Two-electron density-matrix bounds for H₂AlO with Al–H at 3.2 Å, (9e, 9o)

The model geometry is planar C2v, with these bond lengths in Å: Al–O 1.74; each Al–H 1.58. Angle: H1–Al–H2 128°. From there Al–H1 and Al–H2 are set to 3.2 Å, the pieces moving rigidly. H is the Coulomb Hamiltonian of 9 electrons in the 9 natural orbitals of a ²B₂ CASSCF/cc-pVDZ solution, with 7 inner orbitals (5 a₁, 1 b₁, 1 b₂) kept full. This finite model is defined by its integrals in double precision, and its lower bounds say nothing about the continuum.

Orbitals (C2v labels; main atomic weights):
1 (a₁): σ(Al–O); O 2p 62%, Al 3s 37%
2 (b₁): π(Al–O); O 2p 84%, Al 3p 15%
3 (b₂): mixed; O 2p 83%, Al 3p 16%
4 (a₁): σ(Al–H); H 1s 48%, Al 3s 21%
5 (b₂): nonbonding; H 1s 96%
6 (a₁): σ*(Al–H); H 1s 51%, Al 3s 26%
7 (b₁): π*(Al–O); Al 3p 62%, O 2p 14%, non-valence 24%
8 (b₂): mixed; Al 3p 59%, O 2p 14%, non-valence 25%
9 (a₁): σ*(Al–O); Al 3p 40%, O 2p 12%, non-valence 30%

The determinant Φ with occupations |222210000⟩ and unpaired spins up lies at −317.5377 hartree. E is H's lowest doublet eigenvalue, in millihartree (mEh) from there, and −E will be called the correlation energy. How closely does each positivity condition bound E, and what does it forbid?

Energy bounds are rounded outwards (lower ones down, upper ones up). The gaps and percentages that follow come from the printed numbers, and are rounded down where marked ≥.

⟨H⟩ is linear in the one- and two-electron density matrices (the moments), so its minimum under conditions that every state obeys is a lower bound, here certified in interval arithmetic. The minimizing moments are called the optimum. With annihilators a, occupations n = a†a and their total N, ⟨B†B⟩ ≥ 0 for any linear combination B of monomials aa (D), a†a† (Q) or a†a (G). For aaa (T1) or a†aa (T2), the three-electron terms cancel in ⟨B†B + BB†⟩ ≥ 0. With S_z = S = 1/2, the sum rules are ⟨X(N↑ − 5)⟩ = ⟨X(N↓ − 4)⟩ = ⟨XS₊⟩ = 0 for X = 1 or a†a. They fix 10 ↑↑, 20 ↑↓ and 6 ↓↓ electron pairs, and 6, 20 and 10 hole pairs. The 1,367 distinct moments fill blocks of these sizes.
operators | A₁ | A₂ | B₁ | B₂
D, Q, ΔS_z = 0 | 29 | 12 | 16 | 24
D, Q, ΔS_z = ±1 | 10 | 6 | 8 | 12
G, ΔS_z = 0 | 58 | 24 | 32 | 48
G, ΔS_z = ±1 | 29 | 12 | 16 | 24
T1, ΔS_z = ±1/2 | 92 | 72 | 70 | 90
T1, ΔS_z = ±3/2 | 20 | 24 | 18 | 22
T2, ΔS_z = ±1/2 | 312 | 216 | 228 | 297
T2, ΔS_z = ±3/2 | 92 | 72 | 70 | 90

H couples Φ by V = 162 mEh to a function with occupations |222111000⟩ that lies Δ = 245 above it, so those two alone reach about Δ/2 − √(V² + Δ²/4) = −81. Full CI (2,252 ²B₂ functions) gives a state Ψ with the leading weights |222210000⟩ 0.509, |222111000⟩ 0.209, |222012000⟩ 0.199, |211210110⟩ 0.0072, |202210200⟩ 0.0053, |220210020⟩ 0.0050 and occupations 1.950, 1.946, 1.944, 1.338, 1.001, 0.675, 0.055, 0.054, 0.038. With such a weight, Φ may lie well above the Hartree–Fock determinant, which would make relative gaps look smaller. Another doublet lies only about 6.4 mEh higher, so an optimum may resemble a mixture of states more than Ψ. Ψ proves E ≤ −306.823 and is numerically exact, so a lower bound's gap to that is its own slack. Among cheaper upper bounds, CISD (129 functions) gives −248, CISDT (553 functions) gives −277 and CISDTQ (1,317 functions) gives −302.1, with excitations counted by orbital occupations.

In the ladder, Pauli caps each spin orbital at one electron. An eigenvalue is the least value of a condition's mean square over B with coefficients of norm 1, and the last column has those below −10⁻⁵ of the next two conditions, at each optimum.
conditions | E ≥ | gap | gap over −E | seconds | eigenvalues
D | −6052 | 5745.177 | 1872% | 1.2 | Q −3.5, G −16
D+Pauli | −5813 | 5506.177 | 1795% | 1.5 | Q −1.0, G −6.7
DQ | −1845 | 1538.177 | 501% | 1.4 | G −2.9, T1 −0.49
DG | −354.9 | 48.077 | 16% | 1.8 | Q −0.25, T1 −0.25
DQG | −328.9 | 22.077 | 7.2% | 2.0 | T1 −0.033, T2 −0.029
DQG+T1 | −315.55 | 8.727 | 2.8% | 4.2 | T2 −0.0055
DQG+T2 | −308.459 | 1.636 | 0.53% | 24 | T1 −0.00071
DQG+T1+T2 | −308.319 | 1.496 | 0.49% | 29 | –

D alone lets orbital 4 [σ(Al–H)] hold 3.59 electrons, and Pauli closes 4.2% of the D gap.

The D+Pauli optimum violates Q, for example on orbital 5 [nonbonding]. For B = a†₅↑a†₅↓, B†B = (1−n₅↑)(1−n₅↓) = 1 − n₅↑ − n₅↓ + n₅↑n₅↓ has the mean 0.001 in Ψ, but −0.982 in that optimum. In all, Q closes 72% of the D+Pauli gap. Imposing this inequality alone gives E ≥ −5714, or 2.5% of the gain from Q.

The DQ optimum violates G, for example on orbitals 2 [π(Al–O)] and 6 [σ*(Al–H)]. For B = a†₂↑a₆↓, B†B = (1−n₂↑)n₆↓ = n₆↓ − n₂↑n₆↓ has the mean 0.008 in Ψ, but −0.548 in that optimum. In all, G closes 99% of the DQ gap. Imposing this inequality alone gains next to nothing. All of G on these 2 orbitals gains next to nothing.

The DG optimum violates Q, for example on orbital 2 [π(Al–O)]. For B = a†₂↑a†₂↓, B†B = (1−n₂↑)(1−n₂↓) = 1 − n₂↑ − n₂↓ + n₂↑n₂↓ has the mean 0.012 in Ψ, but −0.067 in that optimum. In all, Q closes 54% of the DG gap. Imposing this inequality alone gives E ≥ −351.6, or 13% of the gain from Q.

The DQG optimum violates T1, for example on orbitals 4 [σ(Al–H)], 5 [nonbonding] and 6 [σ*(Al–H)]. Take B₁ = a₅↓a₄↓a₄↑ and B₂ = a₆↑a₅↓a₄↓ (braces are anticommutators).
rounded mean of | Ψ | DQG
{B₁†, B₁} = n₄↑n₄↓n₅↓ + (1−n₄↑)(1−n₄↓)(1−n₅↓) = 1 − n₄↑ − n₄↓ − n₅↓ + n₄↑n₄↓ + n₄↑n₅↓ + n₄↓n₅↓ | 0.214 | 0.201
{B₂†, B₂} = n₄↓n₅↓n₆↑ + (1−n₄↓)(1−n₅↓)(1−n₆↑) | 0.038 | 0.020
{B₁†, B₂} = [n₄↓n₅↓ − (1−n₄↓)(1−n₅↓)]a†₄↑a₆↑ = −(1 − n₄↓ − n₅↓)a†₄↑a₆↑ | −0.084 | −0.092
In the last column the cross term's size exceeds the Cauchy–Schwarz limit √(0.201×0.020) = 0.063. For B = B₁ + 2B₂, ⟨B†B + BB†⟩ = 0.201 + 4×0.020 − 4×0.092 = −0.087, against 0.030 in Ψ. In all, T1 closes 60% of the DQG gap. Imposing this 2×2 block alone gains next to nothing. All of T1 on these 3 orbitals gives E ≥ −328.5, or 3.0% of the gain from T1.

The DQG optimum violates T2, for example on orbitals 2 [π(Al–O)], 6 [σ*(Al–H)] and 7 [π*(Al–O)]. For B = a†₆↑a₇↓a₂↓, {B†, B} = n₂↓(1−n₆↑)n₇↓ + (1−n₂↓)n₆↑(1−n₇↓) = n₆↑ − n₂↓n₆↑ + n₂↓n₇↓ − n₆↑n₇↓ has the mean 0.002 in Ψ, but −0.011 in that optimum. In all, T2 closes 93% of the DQG gap. Imposing this inequality alone gains next to nothing. All of T2 on these 3 orbitals gains next to nothing.

The DQG+T1 optimum violates T2, for example on orbitals 1 [σ(Al–O)], 2 [π(Al–O)], 7 [π*(Al–O)], 8 [mixed] and 9 [σ*(Al–O)]. Take B₁ = a†₈↓a₈↑a₂↑, B₂ = a†₉↓a₉↑a₂↑, B₃ = a†₁↓a₂↑a₁↑ and B₄ = a†₇↓a₇↑a₂↑.
rounded mean of | Ψ | DQG+T1
{B₁†, B₁} = n₂↑n₈↑(1−n₈↓) + (1−n₂↑)(1−n₈↑)n₈↓ = n₈↓ + n₂↑n₈↑ − n₂↑n₈↓ − n₈↑n₈↓ | 0.01684 | 0.01904
{B₂†, B₂} = n₂↑n₉↑(1−n₉↓) + (1−n₂↑)(1−n₉↑)n₉↓ | 0.01394 | 0.01481
{B₃†, B₃} = n₁↑(1−n₁↓)n₂↑ + (1−n₁↑)n₁↓(1−n₂↑) | 0.01265 | 0.01005
{B₄†, B₄} = n₂↑n₇↑(1−n₇↓) + (1−n₂↑)(1−n₇↑)n₇↓ | 0.00237 | 0.00234
{B₁†, B₂} = [n₂↑ + (1−n₂↑)]a†₈↑a†₉↓a₉↑a₈↓ = a†₈↑a†₉↓a₉↑a₈↓ | −0.00220 | −0.00310
{B₁†, B₃} = −[n₂↑ + (1−n₂↑)]a†₁↓a†₈↑a₈↓a₁↑ = −a†₁↓a†₈↑a₈↓a₁↑ | −0.00210 | −0.00314
{B₁†, B₄} = [n₂↑ + (1−n₂↑)]a†₇↓a†₈↑a₈↓a₇↑ = a†₇↓a†₈↑a₈↓a₇↑ | −0.00274 | −0.00410
{B₂†, B₃} = −[n₂↑ + (1−n₂↑)]a†₁↓a†₉↑a₉↓a₁↑ = −a†₁↓a†₉↑a₉↓a₁↑ | 0.00452 | 0.00444
{B₂†, B₄} = [n₂↑ + (1−n₂↑)]a†₇↓a†₉↑a₉↓a₇↑ = a†₇↓a†₉↑a₉↓a₇↑ | −0.00226 | −0.00325
{B₃†, B₄} = −[n₂↑ + (1−n₂↑)]a†₁↑a†₇↓a₇↑a₁↓ = −a†₁↑a†₇↓a₇↑a₁↓ | −0.00217 | −0.00323
For B = B₁ + B₂ + B₃ + 4B₄, the last column gives ⟨B†B + BB†⟩ = 0.01904 + 0.01481 + 0.01005 + 16×0.00234 − 2×0.00310 − 2×0.00314 − 8×0.00410 + 2×0.00444 − 8×0.00325 − 8×0.00323 = −0.00690, against 0.02443 in Ψ. In all, T2 closes 83% of the DQG+T1 gap. Imposing this 4×4 block alone gains next to nothing. All of T2 on these 5 orbitals gives E ≥ −315.52, or 0.4% of the gain from T2.

The optima's moments, here and above, are uncertified. In this selection, n with no arrow counts both spins, and S is an orbital's spin.
rounded mean of | Ψ | DQG+T1+T2 | DQG+T1 | DQG | DQ
n₁ | 1.950 | 1.947 | 1.941 | 1.927 | 1.131
n₂ | 1.946 | 1.943 | 1.932 | 1.893 | 1.094
n₃ | 1.944 | 1.941 | 1.927 | 1.884 | 1.093
n₄ | 1.338 | 1.339 | 1.346 | 1.367 | 1.013
n₅ | 1.001 | 1.002 | 1.007 | 1.019 | 1.001
n₆ | 0.675 | 0.677 | 0.685 | 0.734 | 1.018
n₇ | 0.055 | 0.057 | 0.061 | 0.065 | 0.900
n₈ | 0.054 | 0.056 | 0.060 | 0.064 | 0.902
n₉ | 0.038 | 0.039 | 0.041 | 0.046 | 0.849
a†₆↑a†₆↓a₄↓a₄↑ | −0.337 | −0.335 | −0.323 | −0.268 | −0.136
a†₇↑a†₇↓a₂↓a₂↑ | −0.101 | −0.102 | −0.110 | −0.118 | 0.076
a†₈↑a†₈↓a₃↓a₃↑ | −0.099 | −0.100 | −0.108 | −0.118 | 0.092
S₄·S₅ | −0.114 | −0.113 | −0.111 | −0.083 | 0.108
S₅·S₆ | −0.100 | −0.098 | −0.094 | −0.069 | 0.008

So −308.319 ≤ E ≤ −306.823. CISD provably holds at least 248/328.9 ≥ 75.4% of the correlation energy by DQG, and 248/308.319 ≥ 80.4% by DQG+T1+T2.